Borromean windows of AABC and its parts, in exponential wells

Particles move in the three-dimensional continuum at zero total momentum, with H = Σkᵢpᵢ² + gΣxᵢⱼ v(rᵢⱼ), p = −i∇ and v(r) = −exp(−r). Here k = ħ²/2m is 1/10 for A, 1 for B and 1/3 for C, and x is 0.15 for AA, 1 for AB, 0.28 for AC and 0.61 for BC. Like particles are bosons. For AAB, AAC, ABC and AABC, numbered as written, bound the critical g above which H has negative spectrum. Which can be bound while none of their parts is?

Bounds are rounded outwards (lower ones down, upper ones up), which can only narrow a proved window. The table's ratios come from the printed bounds, and are also rounded outwards.

Counting nodes at zero energy shows that p² + gv first binds at g₀ ∈ [1.4457, 1.4458]. So a pair binds at g₀(kᵢ + kⱼ)/x, which is in [1.927, 1.928] for AA, [1.590, 1.591] for AB, [2.237, 2.238] for AC and [3.160, 3.161] for BC.
If the kinetic energy T is at least Σaᵢⱼpᵢⱼ², with each pᵢⱼ conjugate to rᵢⱼ, then H ≥ 0 for g ≤ g₀ min(a/x). The naive shares (kᵢ + kⱼ)/(number of bodies − 1) drop each pair's overall motion, and Hall and Post's (kᵢ + kⱼ)(mᵢ + mⱼ)/Σm do not. Better still, take a simplex with squared edges Dᵢⱼ, put (Dⱼₗ − Dᵢₗ)/2Dᵢⱼ of each spectator's pₗ into pᵢⱼ, match T whenever pᵢ = −pⱼ and the rest vanish, and tune D until a is nearly proportional to x. Shares and their equations are exact rationals, used unrounded, and decimals of a/x are rounded down. In the other direction, a trial state has negative energy above g = ⟨T⟩/⟨−Σxv⟩.

AAB. For AA and AB, the naive a/x = (2/3, 11/20) gives 0.795, and Hall and Post's (1.269, 0.5761) gives 0.832. Edges D₁₂ = 11 and D₁₃ = 21 give p₁₂ = (p₁ − p₂)/2 and p₁₃ = (p₁ − p₃)/2 + (5/21)p₂. Matching needs
a₁₂ + 0.1372 a₁₃ ≈ 0.2
(1/4) a₁₂ + 1.5448 a₁₃ ≈ 1.1
so T ≈ 0.1046 p₁₂² + 0.6951 (p₁₃² + p₂₃²). Now a/x ≥ (0.6975, 0.6951), and nothing binds up to 1.004. A Gaussian with ⟨r²⟩ ≈ (9.04, 16.1) has ⟨T⟩ ≤ 0.2202 and ⟨Σxv⟩ ≤ −0.1441, so its energy is negative from g = 1.529.

AAC. For AA and AC, the naive a/x = (2/3, 0.7738) gives 0.963, and Hall and Post's (1.159, 0.8747) gives 1.264. Edges D₁₂ = 7 and D₁₃ = 11 give p₁₂ = (p₁ − p₂)/2 and p₁₃ = (p₁ − p₃)/2 + (2/11)p₂. Matching needs
a₁₂ + 0.2025 a₁₃ ≈ 0.2
(1/4) a₁₂ + 1.4649 a₁₃ ≈ 0.4333
so T ≈ 0.1451 p₁₂² + 0.2710 (p₁₃² + p₂₃²). Now a/x ≥ (0.9674, 0.9680), and nothing binds up to 1.398. A Gaussian with ⟨r²⟩ ≈ (11.5, 16.8) has ⟨T⟩ ≤ 0.1012 and ⟨Σxv⟩ ≤ −0.04763, so its energy is negative from g = 2.125.

ABC. For AB, AC and BC, the naive a/x = (11/20, 0.7738, 1.092) gives 0.795, and Hall and Post's (0.8642, 1.437, 0.6245) gives 0.902. Edges D₁₂ = 20, D₁₃ = 19 and D₂₃ = 31 give p₁₂ = (p₁ − p₂)/2 + (3/10)p₃, p₁₃ = (p₁ − p₃)/2 + (11/38)p₂ and p₂₃ = (p₂ − p₃)/2 − (1/62)p₁. Matching needs
a₁₂ + 0.0443 a₁₃ + 0.2664 a₂₃ ≈ 1.1
(1/25) a₁₂ + a₁₃ + 0.2341 a₂₃ ≈ 0.4333
(16/25) a₁₂ + 0.6233 a₁₃ + a₂₃ ≈ 1.333
so T ≈ 0.9364 p₁₂² + 0.2623 p₁₃² + 0.5706 p₂₃². Now a/x ≥ (0.9363, 0.9367, 0.9353), and nothing binds up to 1.352. A Gaussian with ⟨r²⟩ ≈ (13.9, 12.9, 20.9) has ⟨T⟩ ≤ 0.2588 and ⟨Σxv⟩ ≤ −0.1259, so its energy is negative from g = 2.056.

AABC. For AA, AB, AC and BC, the naive a/x = (4/9, 11/30, 0.5158, 0.7285) gives 0.530, and Hall and Post's (10/9, 0.5041, 0.8382, 0.3642) gives only 0.526. Edges D₁₂ = 32, D₁₃ = 62, D₁₄ = 64 and D₃₄ = 97 give p₁₂ = (p₁ − p₂)/2, p₁₃ = (p₁ − p₃)/2 + (15/62)p₂ + (33/124)p₄, p₁₄ = (p₁ − p₄)/2 + (1/4)p₂ + (35/128)p₃ and p₃₄ = (p₃ − p₄)/2 + (1/97)(p₁ + p₂). Matching needs
a₁₂ + 0.1332 a₁₃ + (1/8) a₁₄ ≈ 0.2
(1/4) a₁₂ + 1.5505 a₁₃ + 0.0519 a₁₄ + 0.2398 a₃₄ ≈ 1.1
(1/4) a₁₂ + 0.0553 a₁₃ + (25/16) a₁₄ + 0.2604 a₃₄ ≈ 0.4333
1.1739 a₁₃ + 1.1964 a₁₄ + a₃₄ ≈ 1.333
so T ≈ 0.09425 p₁₂² + 0.6289 (p₁₃² + p₂₃²) + 0.1759 (p₁₄² + p₂₄²) + 0.3846 p₃₄². Now a/x ≥ (0.6283, 0.6288, 0.6282, 0.6305), and nothing binds up to 0.908. A Gaussian with ⟨r²⟩ ≈ (8.29, 15.1, 15.1, 22.7) has ⟨T⟩ ≤ 0.3042 and ⟨Σxv⟩ ≤ −0.2197, so its energy is negative from g = 1.385.

Sums of correlated Gaussians (their number and time in brackets) give upper bounds. The last column is the critical g relative to the g at which one of the cluster's pairs first binds, so it is at most 1.
cluster | critical g ≥ | ≤, small basis | ≤, large basis | ratio
AAB | 1.004 | 1.215 (8, 0.2 s) | 1.209 (32, 1.6 s) | [0.631, 0.761]
AAC | 1.398 | 1.694 (8, 0.2 s) | 1.679 (32, 1.6 s) | [0.725, 0.872]
ABC | 1.352 | 1.619 (8, 0.2 s) | 1.587 (32, 0.7 s) | [0.849, 0.999]
AABC | 0.908 | 1.161 (10, 0.4 s) | 1.149 (48, 6.9 s) | [0.570, 0.723]
AAB is bound with no bound part for 1.209 < g ≤ 1.590. AAC is bound with no bound part for 1.679 < g ≤ 1.927. ABC is bound with no bound part for 1.587 < g ≤ 1.590. AABC has negative spectrum before any pair does, but AAB is only excluded up to 1.004, so which of them binds first is undecided.